Spin-polarized electrons in the n = 1 Landau level at ν = 1/2 with finite-thickness Coulomb repulsion: bounds in the thermodynamic limit

Spin-polarized electrons are restricted to the n = 1 Landau level of the infinite plane, at filling ν = 1/2. In units of the magnetic length ℓ and e²/ℓ, the potential's Fourier transform is 2πf(q)/q with f = (8 + 18 q + 12 q²)/[8(1 + 2 q)³], the level's form factor is F(q) exp(−q²/4) with F = 1 − (1/2) q², and a uniform background cancels the q = 0 term. Bound e, the least energy per particle of a translation-invariant state.

Bounds are rounded outwards (lower ones down, upper ones up). Gaps come from the printed numbers.

A full level has the exchange energy −X, with X = ½∫ f F² exp(−q²/2) dq ≈ 0.160212 (rounded up), and uniform Hartree–Fock has e₀ = −νX ≈ −0.08011. Fourier components b_G of the local filling add Σ b_G² U(G)/(2ν), where U is the direct minus the exchange potential. These periodic states (the crystals are triangular), averaged over translations, bound e from above. Each shows its first shells with |b_G| > 0.002, with U at the unrounded G, and r collects the other shells and the rounding.
Stripes of wave number 1.2, G ≈ 1.20, 3.60, 6.00: e₀ + 1·[2·0.318²·(−0.277) + 2·0.106²·(−0.208) + 2·0.064²·(−0.143) + r] ≤ −0.142, with r ≈ −0.0008.
Electron crystal, G ≈ 1.90, 3.30, 5.04: e₀ + 1·[6·0.199²·(−0.258) + 6·0.043²·(−0.218) + 12·0.005²·(−0.164) + r] ≤ −0.14409, with r ≈ −0.000216.
Two-electron bubbles, G ≈ 1.35, 2.33, 2.69: e₀ + 1·[6·0.173²·(−0.277) + 6·0.045²·(−0.247) + 6·0.068²·(−0.237) + r] ≤ −0.14574, with r ≈ −0.00632.
Three-electron bubbles, G ≈ 1.10, 1.90, 2.20: e₀ + 1·[6·0.169²·(−0.273) + 6·0.053²·(−0.258) + 6·0.066²·(−0.250) + r] ≤ −0.14465, with r ≈ −0.00688.

The pair projector on relative angular momentum m has the Fourier transform 4π L_m(q²) exp(−q²/2), with Laguerre's L_m. A positive-definite interaction costs at least its Hartree energy less its self-energy, which for that projector is ν − (−1)^m per particle. Pairs with even m don't occur, so their energies can be changed freely, and the others can be lowered. So add any pair energies w_m with w_m ≤ 0 for odd m and P(q) = f F² + 2q Σ w_m L_m(q²) ≥ 0 for q ≥ 0. Then e ≥ −X − (1/2) Σ_even w_m + (3/2) Σ_odd w_m.
With w₀, …, w₄ = −0.006, 0, −0.006, −0.001, 0, Σ w_m L_m(x) = −0.013 + 0.015 x − 0.009 x²/2! + 0.001 x³/3!, at x = q². An exact root count shows P ≥ 0, with local minima of 0.00086 at q ≈ 1.44 and 0.0034 at q ≈ 3.37. So e ≥ −0.160212 + (−1/2)·(−0.012) + (3/2)·(−0.001) ≥ −0.15572.

The table gives the best such bound, with w_m to six places, as more m are used, so its rows are separate certificates that can beat the more coarsely rounded working above. It also describes the dual optimum (uncertified): the rings where P = 0, which carry all its structure factor, and its pairs per particle in each channel, which would be 1 without correlations.
m ≤ | e ≥ | gap | first rings, q | pairs, m = 1, 3, … | time
0 | −0.16022 | 22% | – | – | 60 ms
2 | −0.16022 | 22% | – | – | 0.1 s
4 | −0.15549 | 15% | 1.45, 3.15 | 0.70, 0 | 0.2 s
6 | −0.15549 | 15% | 1.45, 3.15 | 0.70, 0, 2.94 | 0.4 s
8 | −0.15549 | 15% | 1.44, 3.15 | 0.70, 0, 2.90, 0.43 | 0.2 s
12 | −0.15543 | 15% | 1.42, 2.99, 3.30 | 0.73, 0, 2.70, 0.60 | 0.4 s
20 | −0.15538 | 15% | 1.41, 3.02, 3.49 | 0.75, 0, 2.53, 0.87 | 0.5 s
32 | −0.15538 | 15% | 1.40, 3.01, 3.50 | 0.75, 0, 2.53, 0.87 | 0.9 s
So −0.15538 ≤ e ≤ −0.14574, with the lower bound from the row m ≤ 20, whose own certificate isn't printed. Gaps are shares of e₀ − (−0.14574) = 0.06563, and include the trial state's error.

Other fillings, with m ≤ 20:
ν | e ≥ | e ≤ | best state tried
1/6 | −0.14344 | −0.13747 | electron crystal
1/4 | −0.15034 | −0.14140 | electron crystal
1/3 | −0.15257 | −0.14227 | electron crystal
2/5 | −0.15380 | −0.14378 | two-electron bubbles